The electric field gradient at S1 in 1,3-dithiolium from energy bounds alone

1,3-Dithiolium, C₃H₃S₂⁺, is the planar ring S–CH–S–CH–CH, numbered 1 to 5 in that order. The ring atoms lie on a circle in the yz plane, with z pointing from its centre to C2 and numbers increasing from +z towards +y, and outside bonds are radial. Its bonds, and their symmetric copies, are S1–C2 = 1.69, S3–C4 = 1.71, C4–C5 = 1.38 and C–H = 1.09 Å. Ĥ is the Coulomb Hamiltonian of 6 π electrons (46 more are frozen) in 5 orbitals: π₁² π₂² π₃² of Hartree–Fock (RHF) in cc-pVDZ, and the 2 virtual π combinations closest to the STO-3G space. Its rounded integrals define a finite-basis problem, not the continuum one. Energies are in mEh, with totals counted from E(RHF) = −910.114 Eh. The Fock levels are π₁ −767 (26% each on S1 and S3), π₂ −604 (45% each on S1 and S3), π₃ −581 (32% each on C4 and C5), π₄ −88 (52% on C2) and π₅ 37 (45% each on C4 and C5). Percentages are uncertified weights of orbitals on atoms and, below, of vectors in excitations i → a of the RHF determinant (only the largest are listed).

ψ is the lowest of 28 ¹A₁ states (in C₂v), and A is the electric field gradient at S1, Σq(3x² − r²)/r⁵ over all other charges q, about that nucleus, averaged over its C₂v images (in a.u.). Operators are projected on these states. Enclose ⟨A⟩ in ψ from the concavity of the lowest energy of Ĥ + λA, using a sharp floor under the second level and these trial states, found anew at each λ in fixed orbitals: Ritz vectors in the Hartree–Fock determinant's Krylov spaces. Bounds are rounded outwards. Widths are taken from the printed bounds; other table entries, intermediate steps and diagnostics use unrounded values.

As exceptions, the worked example's bounds on ⟨A⟩, its δ, each λ* and ratios quoted in the text come from the printed numbers. The Ritz bound U is rounded up, and Temple's L down.

Shell by shell, RHF gives 5.145 (nuclei and frozen electrons) − 2×0.949 (π₁) − 2×1.792 (π₂) − 2×0.131 (π₃) ≈ −0.60. A's spectrum lies between A₋ = −4.06 and A₊ = 5.22. With ψ as a trial state, the lowest ¹A₁ level of Ĥ + λ(A + 0.6) obeys E₀(λ) ≤ E₀(0) + λ(⟨A⟩ + 0.6). So ⟨A⟩ is enclosed by a Ritz bound U ≥ E₀(0) and Temple's L = E − σ²/(β − E) ≤ E₀(±λ), where E and σ are a trial state's mean energy and spread. β is the second level (at λ = 0, 60% π₃ → π₄) rounded down, and is proved by an untimed Cholesky factorization after lifting the lowest state. λ is in mEh per a.u.

Krylov 4 (4 functions) has U = −43.967. At λ = 5, L = −43.9615 − 6.4597²/(224 + 43.9615) ≈ −44.118, so ⟨A⟩ ≥ −0.6 + (−44.118 + 43.967)/5 ≈ −0.64. At λ = −5, L = −44.3799 − 7.6916²/(231 + 44.3799) ≈ −44.595, so ⟨A⟩ ≤ −0.6 + (−43.967 + 44.595)/5 ≈ −0.47.
λ | E | σ | β | L | ⟨A⟩
−20 | −48.084 | 11.1 | 236 | −48.522 | ≤ −0.37
−10 | −45.201 | 8.72 | 233 | −45.475 | ≤ −0.44
−5 | −44.380 | 7.69 | 231 | −44.595 | ≤ −0.47
−2 | −44.084 | 7.18 | 229 | −44.273 | ≤ −0.44
−1 | −44.018 | 7.04 | 228 | −44.200 | ≤ −0.36
0 | −43.968 | 6.90 | 228 | −44.144 | –
1 | −43.934 | 6.78 | 227 | −44.105 | ≥ −0.74
2 | −43.917 | 6.68 | 226 | −44.083 | ≥ −0.66
5 | −43.962 | 6.46 | 224 | −44.118 | ≥ −0.64
10 | −44.358 | 6.44 | 219 | −44.516 | ≥ −0.66
20 | −46.353 | 7.59 | 208 | −46.580 | ≥ −0.74

Summed over excited states, the uncertified curvature −E₀″(0) is χ = 2×0.482²/272 (60% π₃ → π₄) + 2×1.75²/430 (61% π₁ → π₄) + … ≈ 0.0165. If the uncertainty δ = U − L(0) = 0.177 and χ stayed constant, ±λ would give a width of 2δ/λ + χλ, which is least, 0.15, at λ* = √(0.354/0.0165) ≈ 4.6. Of the actual 0.17, rounding aside, about 53% comes from curvature, 30% from the errors of L and the rest from the error of U. Upper bounds E cannot replace L: doing so at λ = ±0.2 would claim [−0.5599, −0.5566], and miss the true −0.5547.

For each trial space, trying round λ in a range set by λ*, the excitation gap and A's spread, and with the width in units of 0.0447, the distance from RHF's −0.5994 to the uncertified true −0.5547:
trial | dimension | ms each | δ | λ* | best λ tried | lower | upper | width
RHF | 1 | <0.1 | 140 | 130 | ±50 | A₋ | 3.2 | 160
Krylov 2 | 2 | 0.2 | 12 | 38 | 20, −50 | −1.5 | 0.2 | 38
Krylov 4 | 4 | 0.3 | 0.18 | 4.6 | ±5 | −0.64 | −0.47 | 3.8
Krylov 6 | 6 | 0.4 | 0.010 | 1.1 | ±1 | −0.573 | −0.535 | 0.85
Krylov 8 | 8 | 0.5 | 0.00033 | 0.20 | ±0.2 | −0.5580 | −0.5514 | 0.15

From Krylov 4 to Krylov 8, δ shrinks 550-fold and the width 26-fold. The RHF value, −0.59936, is first excluded by Krylov 6, and Krylov 8 proves that correlation in this space raises ⟨A⟩ by 0.0413 to 0.0480 a.u. ⟨A⟩ is negative, as Krylov 4 is the first to prove. Of the uncertified shift, 0.0447, changes of occupation (chiefly π₁ −0.028, π₂ −0.021, π₃ −0.070, π₄ +0.062 and π₅ +0.056) supply −0.0313. The other 0.0760 is off-diagonal, A_pq times the density matrix, with its largest terms from π₁–π₄ (2×1.15×0.0239 ≈ 0.055), π₃–π₄ (2×0.440×0.0153 ≈ 0.013) and π₂–π₅ (2×0.804×0.00537 ≈ 0.0086).